The vorticity at which a superconducting disc nucleates in a non-uniform field

The linearized Ginzburg–Landau operator H = (−i∇ − A)² acts on the continuum disc r < 1, with ∂ψ/∂r = −2ψ at r = 1. The field is B = 10 + 12r², plus a line of 2/3 flux quanta at the centre, where ψ vanishes, so A_φ = (2/3)/r + 5r + 3r³. Which angular factor e^(imφ) has the lowest level E, and what is E?

Bounds, including those on the potential, are rounded outwards (lower ones down, upper ones up). Gaps come from the printed numbers.

The enclosed flux is Φ = 2/3 + 5r² + 3r⁴ quanta, and sector m has the potential (m − Φ)²/r². Since 2/3 ≤ Φ ≤ 26/3, any m < 0 or m > 9 has a higher potential everywhere than the nearer of those two, and can't be lowest. Put x = r² and write the radial function as r^|m − 2/3| f(x). For f > 0 obeying the boundary conditions, a sector's lowest level lies within the range of Hf/f (Barta). When its numerator and denominator are expanded in x^j(1 − x)^(n − j), with n the larger degree, Hf/f is a weighted mean of the ratios of their coefficients. Numerical solutions suggest separating the sectors at 12.8.

The potential alone exceeds 14.2 for m = 0.

m = 1: Hf = [−12x f″ − 16f′ − (10 − 69x − 90x² − 27x³)f]/3, with f′(1) = −(7/6)f(1).
  f = 120 − 352x + 451x² − 318x³ + 133x⁴ − 33x⁵ + 5x⁶, f′ = −352 + 902x − 954x² + 532x³ − 165x⁴ + 30x⁵,
  Hf/f = (4432 − 13456x + 20162x² − 21805x³ + 18374x⁴ − 9216x⁵ + 1057x⁶ + 966x⁷ − 441x⁸ + 135x⁹)/(360 − 1056x + 1353x² − 954x³ + 399x⁴ − 99x⁵ + 15x⁶).
The ratios are 4432/360 ≈ 12.31, 26432/2184 ≈ 12.10, 72066/5865 ≈ 12.29, 114849/9189 ≈ 12.50, 115842/9312 ≈ 12.44, 77761/6381 ≈ 12.19, 36255/2988 ≈ 12.13, 11692/936 ≈ 12.49, 2212/183 ≈ 12.09, 208/18 ≈ 11.56, all below 12.8.

m = 2: Hf = [−12x f″ − 28f′ − (40 − 51x − 90x² − 27x³)f]/3, with f′(1) = −(5/3)f(1).
  f = 57 − 160x + 193x² − 122x³ + 40x⁴ − 5x⁵, f′ = −160 + 386x − 366x² + 160x³ − 25x⁴,
  Hf/f = (2200 − 6133x + 8282x² − 8378x³ + 7128x⁴ − 3529x⁵ + 51x⁶ + 630x⁷ − 135x⁸)/(171 − 480x + 579x² − 366x³ + 120x⁴ − 15x⁵).
The ratios are 2200/171 ≈ 12.87, 11467/888 ≈ 12.91, 26951/2007 ≈ 13.43, 35721/2604 ≈ 13.72, 28813/2145 ≈ 13.43, 15388/1161 ≈ 13.25, 5489/408 ≈ 13.45, 1128/87 ≈ 12.97, 116/9 ≈ 12.89, all above 12.8.

m = 3: Hf = [−12x f″ − 40f′ − (70 − 33x − 90x² − 27x³)f]/3, with f′(1) = −(13/6)f(1).
  f = 115 − 314x + 367x² − 223x³ + 69x⁴ − 8x⁵, f′ = −314 + 734x − 669x² + 276x³ − 40x⁴,
  Hf/f = (4510 − 12393x + 17114x² − 18410x³ + 15883x⁴ − 7324x⁵ − 75x⁶ + 1143x⁷ − 216x⁸)/(345 − 942x + 1101x² − 669x³ + 207x⁴ − 24x⁵).
The ratios are 4510/345 ≈ 13.07, 23687/1818 ≈ 13.03, 56643/4167 ≈ 13.59, 76581/5475 ≈ 13.99, 62488/4557 ≈ 13.71, 33193/2484 ≈ 13.36, 11888/873 ≈ 13.62, 2516/183 ≈ 13.75, 232/18 ≈ 12.89, all above 12.8.

m = 4: Hf = [−12x f″ − 52f′ − (100 − 15x − 90x² − 27x³)f]/3, with f′(1) = −(8/3)f(1).
  f = 62 − 168x + 194x² − 116x³ + 35x⁴ − 4x⁵, f′ = −168 + 388x − 348x² + 140x³ − 20x⁴,
  Hf/f = (2536 − 7102x + 10108x² − 11256x³ + 9684x⁴ − 4277x⁵ − 42x⁶ + 585x⁷ − 108x⁸)/(186 − 504x + 582x² − 348x³ + 105x⁴ − 12x⁵).
The ratios are 2536/186 ≈ 13.63, 13186/984 ≈ 13.40, 31402/2262 ≈ 13.88, 42266/2976 ≈ 14.20, 33974/2475 ≈ 13.73, 17505/1344 ≈ 13.02, 6157/468 ≈ 13.16, 1348/96 ≈ 14.04, 128/9 ≈ 14.22, all above 12.8.

m = 5: Hf = [−12x f″ − 64f′ − (130 + 3x − 90x² − 27x³)f]/3, with f′(1) = −(19/6)f(1).
  f = 138 − 364x + 393x² − 203x³ + 42x⁴, f′ = −364 + 786x − 609x² + 168x³,
  Hf/f = (5356 − 12830x + 16014x² − 20623x³ + 20691x⁴ − 7785x⁵ − 1701x⁶ + 1134x⁷)/(414 − 1092x + 1179x² − 609x³ + 126x⁴).
The ratios are 5356/414 ≈ 12.94, 24662/1806 ≈ 13.66, 51510/3321 ≈ 15.51, 54457/3396 ≈ 16.04, 29199/2130 ≈ 13.71, 10716/828 ≈ 12.94, 2892/183 ≈ 15.80, 256/18 ≈ 14.22, all above 12.8.

m = 6: Hf = [−12x f″ − 76f′ − (160 + 21x − 90x² − 27x³)f]/3, with f′(1) = −(11/3)f(1).
  f = 79 − 208x + 222x² − 113x³ + 23x⁴, f′ = −208 + 444x − 339x² + 92x³,
  Hf/f = (3168 − 7451x + 9858x² − 13473x³ + 13057x⁴ − 4659x⁵ − 981x⁶ + 621x⁷)/(237 − 624x + 666x² − 339x³ + 69x⁴).
The ratios are 3168/237 ≈ 13.37, 14725/1035 ≈ 14.23, 31680/1899 ≈ 16.68, 34932/1926 ≈ 18.14, 19605/1188 ≈ 16.50, 7017/450 ≈ 15.59, 1740/96 ≈ 18.13, 140/9 ≈ 15.56, all above 12.8.

m = 7: Hf = [−12x f″ − 88f′ − (190 + 39x − 90x² − 27x³)f]/3, with f′(1) = −(25/6)f(1).
  f = 189 − 509x + 552x² − 284x³ + 58x⁴, f′ = −509 + 1104x − 852x² + 232x³,
  Hf/f = (8882 − 21061x + 27405x² − 37043x³ + 35993x⁴ − 12918x⁵ − 2448x⁶ + 1566x⁷)/(567 − 1527x + 1656x² − 852x³ + 174x⁴).
The ratios are 8882/567 ≈ 15.66, 41113/2442 ≈ 16.84, 87561/4401 ≈ 19.90, 94937/4368 ≈ 21.73, 51521/2631 ≈ 19.58, 17460/972 ≈ 17.96, 4356/201 ≈ 21.67, 376/18 ≈ 20.89, all above 12.8.

m = 8: Hf = [−12x f″ − 100f′ − (220 + 57x − 90x² − 27x³)f]/3, with f′(1) = −(14/3)f(1).
  f = 102 − 267x + 277x² − 135x³ + 26x⁴, f′ = −267 + 554x − 405x² + 104x³,
  Hf/f = (4260 − 9122x + 13679x² − 21509x³ + 19696x⁴ − 6153x⁵ − 1305x⁶ + 702x⁷)/(306 − 801x + 831x² − 405x³ + 78x⁴).
The ratios are 4260/306 ≈ 13.92, 20698/1341 ≈ 15.43, 48407/2451 ≈ 19.75, 59156/2445 ≈ 24.19, 37110/1458 ≈ 25.45, 13301/525 ≈ 25.34, 2924/105 ≈ 27.85, 248/9 ≈ 27.56, all above 12.8.

m = 9: Hf = [−12x f″ − 112f′ − (250 + 75x − 90x² − 27x³)f]/3, with f′(1) = −(31/6)f(1).
  f = 248 − 666x + 705x² − 349x³ + 68x⁴, f′ = −666 + 1410x − 1047x² + 272x³,
  Hf/f = (12592 − 26940x + 38412x² − 59125x³ + 54643x⁴ − 17475x⁵ − 3303x⁶ + 1836x⁷)/(744 − 1998x + 2115x² − 1047x³ + 204x⁴).
The ratios are 12592/744 ≈ 16.92, 61204/3210 ≈ 19.07, 141204/5751 ≈ 24.55, 169555/5598 ≈ 30.29, 104183/3246 ≈ 32.10, 36156/1134 ≈ 31.88, 7740/219 ≈ 35.34, 640/18 ≈ 35.56, all above 12.8.

So the ground state has m = 1. Polynomials fitted to flatten Hf/f about the numerical energies, checked exactly, for it and for m = 2, which lies about 0.937 higher:
degree | E ≥ | E ≤ | m = 2 level ≥ | ≤ | E's gap/splitting | seconds
3 | 8.7 | 16.8 | 7.7 | 16.4 | 8.6 | 0.01
4 | 11.76 | 12.62 | 12.6 | 13.7 | 0.92 | 0.02
6 | 12.247 | 12.291 | 13.186 | 13.223 | 0.047 | 0.02
8 | 12.26693 | 12.26742 | 13.20403 | 13.20414 | 5.2e-4 | 0.02
11 | 12.2671710 | 12.2671724 | 13.20408717 | 13.20408744 | 1.5e-6 | 0.03

The candidate sectors' lowest levels are about 27.965 (m = 0), 12.267 (m = 1), 13.204 (m = 2), 13.490 (m = 3), 13.696 (m = 4), 14.533 (m = 5), 16.530 (m = 6), 20.014 (m = 7), 25.180 (m = 8) and 32.149 (m = 9).

The lowest sector as B is scaled, with the flux line fixed:
factor | m | lower | upper
0.3 | 1 | 4.4426 | 4.4427
0.55 | 1 | 6.8938 | 6.8939
0.85 | 1 | 10.5261 | 10.5262
1 | 1 | 12.2671 | 12.2672
1.1 | 1 | 13.3832 | 13.3833